A moment hierarchy for Mn₈Cr₆ as a triakis octahedron

Sites 1, 3, 5, 7, 9, 11, 13, 14 are Mn²⁺ (s = 5/2); sites 2, 4, 6, 8, 10, 12 are Cr³⁺ (s = 3/2). H = Σ J Sᵢ·Sⱼ over 36 bonds (model values, cm⁻¹):
J = 16 on 2–4, 2–6, 2–8, 2–12, 4–6, 4–10, 4–12, 6–8, 6–10, 8–10, 8–12, 10–12
J = 12 on the path 1–2–…–13, 1–4, 1–12, 2–7, 2–14, 3–6, 4–13, 5–10, 6–9, 8–11, 8–14, 10–13, 12–14
It has 6.9×10⁹ states and 48 site symmetries. Enclose its ground-state energy E₀.

Bounds, including those in the coupled state's steps, are rounded outwards (lower ones down, upper ones up). Gaps and percentages come from the printed bounds.

Luttinger–Tisza. As a matrix, J + diag(μ) ⪰ 0 for μ = 18 on {1,3,5,7,9,11,13,14} and 32 on {2,4,6,8,10,12}. Then H + ½Σ μSᵢ² is a sum of squares, and E₀ ≥ −½Σ μ s(s+1) = −½(8×18×8.75 + 6×32×3.75) ≥ −990.00. With s² instead, unentangled states have ⟨H⟩ ≥ −666.00.

Or split H into solvable pieces and their symmetry images, and add up the minima. S(A) sums the spins on the sites A:
  4 S₂·S(1,3,7,14) ≥ −4×(3/2)×(10 + 1) = −66 [6 images]
  4 S(1,2,4,12)² ≥ 0 [8 images]
Pairs in several pieces get their full J: 8 + 4 = 12 on 1–2; 2×8 = 16 on 2–4 (and pairs equivalent by symmetry). Subtract the squares' s(s+1) terms, 96×3.75 + 32×8.75 = 640. So E₀ ≥ −6×66 − 640 = −1036. Luttinger–Tisza's optimum would make 4 S₂·S(1,3,7,14) ≈ −70.0, below its minimum.

From above, couple spins of sizes a and b to c (a ⊗ b → c), step by step. In a coupled state Sᵢ acts as gᵢS(A) (projection theorem), with g = 1 at first. Joining A to B adds the energy K times the product S(A)·S(B), where K = Σ J gᵢgⱼ over the bonds between them:
  Align S(1,14) to 5: g = 1/2.
  Align S(2,6) to 3: g = 1/2, inner bonds 16×2.25 = 36.
  Align S(3,7) to 5: g = 1/2.
  Align S(5,13) to 5: g = 1/2.
  Align S(9,11) to 5: g = 1/2.
  S₈ with S(9,11), 3/2 ⊗ 5 → 7/2: product (15.75 − 3.75 − 30)/2 = −9, K = 2×12×(1/2) = 12, energy −108; g scales by (3.75 − 9)/15.75 = −1/3 and 4/3.
  S₄ with S(5,13), 3/2 ⊗ 5 → 7/2: product (15.75 − 3.75 − 30)/2 = −9, K = 2×12×(1/2) = 12, energy −108; g scales by (3.75 − 9)/15.75 = −1/3 and 4/3.
  S(4,5,13) with S(8,9,11), 7/2 ⊗ 7/2 → 7: product (56 − 15.75 − 15.75)/2 = 12.25, K = 0, energy 0; g scales by 1/2 and 1/2.
  S(4,5,8,9,11,13) with S₁₀, 7 ⊗ 3/2 → 11/2: product (35.75 − 56 − 3.75)/2 = −12, K = 2×16×(−1/6) + 4×12×(1/3) = 32/3, energy −128; g scales by (56 − 12)/35.75 = 16/13 and −3/13.
  S(1,14) with S₁₂, 5 ⊗ 3/2 → 7/2: product (15.75 − 30 − 3.75)/2 = −9, K = 2×12×(1/2) = 12, energy −108; g scales by (30 − 9)/15.75 = 4/3 and −1/3.
  S(1,12,14) with S(3,7), 7/2 ⊗ 5 → 17/2: product (80.75 − 15.75 − 30)/2 = 17.5, K = 0, energy 0; g scales by (15.75 + 17.5)/80.75 = 7/17 and 10/17.
  S(1,3,7,12,14) with S(2,6), 17/2 ⊗ 3 → 11/2: product (35.75 − 80.75 − 12)/2 = −28.5, K = 2×12×(14/51)×(1/2) + 4×12×(5/17)×(1/2) + 16×(−7/51)×(1/2) = 472/51, energy −4484/17; g scales by (80.75 − 28.5)/35.75 = 19/13 and −6/13.
  S(1,2,3,6,7,12,14) with S(4,5,8,9,10,11,13), 11/2 ⊗ 11/2 → 11: product (132 − 35.75 − 35.75)/2 = 30.25, K < −2.39965, energy < −72.589.
So E₀ ≤ 36 − 3×108 − 128 − 4484/17 − 72.589 < −752.35, with S = 11.

Matrix-product states of spin 11 keeping 10, 30, 100 and 300 multiplets (28 s) certify E₀ ≤ −784.94, −805.22, −812.00 and −813.06. From below, minimize ⟨H⟩ over moments that obey ⟨O†O⟩ ≥ 0 for O in a growing span of operators, and two commutator conditions that any ground state meets. Quadratics are Sᵢ·Sⱼ, Sᵢ×Sⱼ and the symmetric traceless tensors SᵢᵃSⱼᵇ (also with i = j). Gaps are relative to the best trial energy, −813.06:
  the identity and the 14 spins, which is Luttinger–Tisza with the best μ (7 moments, <0.1 s): E₀ ≥ −990.00, gap 22%
  + quadratics on the 36 bonds (69 moments, 0.1 s): E₀ ≥ −845.01, gap 3.9%
  + quadratics on 87 pairs within distance 2 (145 moments, 0.3 s): E₀ ≥ −827.73, gap 1.8%
  + quadratics on all 91 pairs (145 moments, 0.3 s): E₀ ≥ −827.58, gap 1.8%
  + ⟨[H, Sᵢ·Sⱼ×Sₖ]⟩ = 0 (145 moments, 0.2 s): E₀ ≥ −827.23, gap 1.7%
  + ⟨[O†, [H, O]]⟩ ≥ 0 (145 moments, 0.8 s): E₀ ≥ −825.34, gap 1.5%
  + Sᵢ(Sⱼ·Sₖ) and Sᵢ·Sⱼ×Sₖ on connected sites (1394 moments, 7 s): E₀ ≥ −815.36, gap 0.28%
So −58.240 ≤ E₀/14 ≤ −58.075. Entanglement gains at least −666 + 813.06 = 147.06 cm⁻¹, and the enclosure's width, 2.3, is 1.6% of that.

The quadratics gain 162.42 in reaching −827.58. That bound falls to −855.45 (17% of the gain lost) without Sᵢ·Sⱼ, falls to −967.98 (86% of the gain lost) without Sᵢ×Sⱼ and barely changes without the tensors.

Uncertified mean ⟨Sᵢ·Sⱼ⟩ in the last relaxation (trial state in brackets):
  distance 1: −3.64 (−3.68) on 24 pairs like 1–2, 1.21 (1.28) on 12 pairs like 2–4
  distance 2: 5.40 (5.40) on 12 pairs like 1–3, 4.58 (4.61) on 12 pairs like 1–5, −1.79 (−1.86) on 24 pairs like 1–6, 0.57 (0.62) on 3 pairs like 2–10
  distance 3: 3.76 (3.84) on 4 pairs like 1–9
The pieces' gap of 27% arises as the trial state's unrounded correlations give 4 S₂·S(1,3,7,14) ≈ −58.9 against −66 and 4 S(1,2,4,12)² ≈ 23 against 0.

With ⟨H⟩ at most the trial energy, quadratics and commutators certify that in any ground state ⟨Sᵢ·Sⱼ⟩, averaged over the 12 pairs like 2–4, is in [0.53, 1.54], out of [−3.75, 2.25]. Likewise 107.2 ≤ S(S+1) ≤ 167.7, so the total spin is between 10 and 12.